Ground-state bootstrap of coupled anharmonic modes

On the whole of ℝ², with ħ = 1, H = ½(p_x² + p_y²) + V and
  V = 0.5x² + x⁴ + 0.5y² + 0.5y⁴ + 0.5x²y² − x³.
Bound the ground energy E₀ on both sides.

Bounds, including derived ones, are rounded outwards (lower ones down, upper ones up). Widths, growth factors and percentages come from the printed numbers, and keep two significant digits.

The ground state is invariant under y → −y. The partial derivatives of V are
  V_x = 4x³ + xy² − 3x² + x
  V_y = x²y + 2y³ + y
Stationarity, ⟨[H, O]⟩ = 0, gives
  O = xp_x: ⟨p_x²⟩ = 4⟨x⁴⟩ + ⟨x²y²⟩ − 3⟨x³⟩ + ⟨x²⟩
  O = yp_y: ⟨p_y²⟩ = ⟨x²y²⟩ + 2⟨y⁴⟩ + ⟨y²⟩
  O = p_x: 4⟨x³⟩ + ⟨xy²⟩ − 3⟨x²⟩ + ⟨x⟩ = 0
So E₀ = ⟨ε⟩, with ε = 3x⁴ + 1.5x²y² + 1.5y⁴ − 2.5x³ + x² + y².

Every state has ⟨O†O⟩ ≥ 0, and the ground state also has ⟨O†[H, O]⟩ ≥ 0, as O cannot lower its energy. For O = ∂_x + W, with a polynomial W, these are ⟨P⟩ ≥ 0 and ⟨N⟩ ≥ 0, where
  P = xV_x + W² − W_x, N = ½V_xx − 2WV_x + 0.5|∇W|², and likewise in the other variables.

From below:
  O = ∂_x − 0.3 + 1.5x − 0.1x² + 0.1y²: P₁ = 4.01x⁴ + 0.98x²y² + 0.01y⁴ − 3.3x³ + 0.3xy² + 3.31x² − 0.06y² − 0.7x − 1.41
  O = ∂_y + 1.4y: P₂ = x²y² + 2y⁴ + 2.96y² − 1.4
  ε − 0.5P₁ − 0.5P₂ = 0.995x⁴ + 0.51x²y² + 0.495y⁴ − 0.85x³ − 0.15xy² − 0.655x² − 0.45y² + 0.35x + 1.405
This equals 1.18 + vᵀGv, where the positive pivots of G's Gaussian elimination show that it is a sum of squares:
  v = (y², x², x, 1), G = [0.495, 0.255, −0.075, −0.225; 0.255, 0.995, −0.425, −0.43; −0.075, −0.425, 0.205, 0.175; −0.225, −0.43, 0.175, 0.225], pivots ≈ 0.50, 0.86, 0.021, 0.0085
Hence E₀ ≥ 1.18.

From above:
  O = ∂_x + 2.6x: N₃ = −20.8x⁴ − 5.2x²y² + 15.6x³ + 0.8x² + 0.5y² − 3x + 3.88
  O = ∂_y + 2y: N₄ = −4x²y² − 8y⁴ + 0.5x² − y² + 2.5
  −ε − 0.2N₃ − 0.3N₄ − 0.1V_x = 1.16x⁴ + 0.74x²y² + 0.9y⁴ − 1.02x³ − 0.1xy² − 1.01x² − 0.8y² + 0.5x − 1.526
This equals −1.94 + vᵀGv:
  v = (y², x², x, 1), G = [0.9, 0.37, −0.05, −0.4; 0.37, 1.16, −0.51, −0.63; −0.05, −0.51, 0.25, 0.25; −0.4, −0.63, 0.25, 0.414], pivots ≈ 0.90, 1.0, 0.0095, 0.021
Hence E₀ ≤ 1.94.

Give weight 1 to x and y and weight 2 to each momentum. Both conditions, for all O up to a total weight, and stationarity, for products of two such O, form a semidefinite program in the moments. Its least and greatest ⟨H⟩ bound E₀, and its duals are checked exactly. The width between the bounds is relative to the zero-point energy, E₀ − min V ≈ 1.46.

constraints | free moments | lower | upper | width | seconds
⟨V⟩ with position moments only | 8 | −0.0001 | none | — | 0.01
weight 2, without ⟨O†[H, O]⟩ ≥ 0 | 7 | 1.20 | none | — | 0.02
weight 2 (8 operators) | 10 | 1.20 | 1.88 | 0.47 | 0.02
weight 3 (16 operators) | 20 | 1.4606 | 1.489 | 0.019 | 0.05
weight 4 (30 operators) | 30 | 1.4627506 | 1.46312 | 2.5×10⁻⁴ | 0.1
weight 5 (50 operators) | 48 | 1.46275933 | 1.46275970 | 2.5×10⁻⁷ | 0.4

Trial states give E₀ ≤ 1.46363 (Hartree product) and E₀ ≤ 1.46275935 (44 oscillator states a variable). The bootstrap's upper bound passes the first at weight 4.

With constraints left out at weight 4, each bound's distance from the opposite end of the best interval, [1.46275933, 1.46275935], grows by the factor in brackets:

restriction | lower | upper
no product of two momenta | 1.462686 (×8.4) | 1.46314 (×1.1)
⟨O†O⟩ only without momenta | 1.23 (×27000) | 1.516 (×150)
⟨O†O⟩ only to weight 3 | 1.4609 (×210) | 1.4698 (×20)
no O of weight 4 acts on x | 1.4611 (×190) | 1.482 (×53)
no O of weight 4 acts on y | 1.46211 (×74) | 1.474 (×31)

The same constraints bound other means. The further columns are uncertified.

mean of | certified at weight 4 | a loose optimum at weight 2, without ⟨O†[H, O]⟩ ≥ 0 | Hartree product state
x | [0.19252, 0.19287] | 0.21 | 0.19
x² | [0.30609, 0.30672] | 0.39 | 0.31
y² | [0.29287, 0.29312] | 0.35 | 0.29
x²y² | [0.08627, 0.08664] | 0.14 | 0.090
x⁴ | [0.26427, 0.26442] | 0.21 | 0.26
p_x² | [0.94533, 0.94584] | 0.71 | 0.95

The covariance of x² and y² is in [−0.00364, −0.00300], so they are anticorrelated. O = y − 0.02xy − 0.02x²y − 0.05y³ has zero mean, ⟨O[H, O]⟩ ≤ 0.4496 and ⟨O²⟩ ≥ 0.2642, so E₁ − E₀ ≤ 1.702 (diagonalization gives 1.699). A Gaussian with variances 0.26 and 0.29, centred at (0.2, 0), gives E₀ ≤ 1.4793, above the best upper bound by 1.1% of the zero-point energy.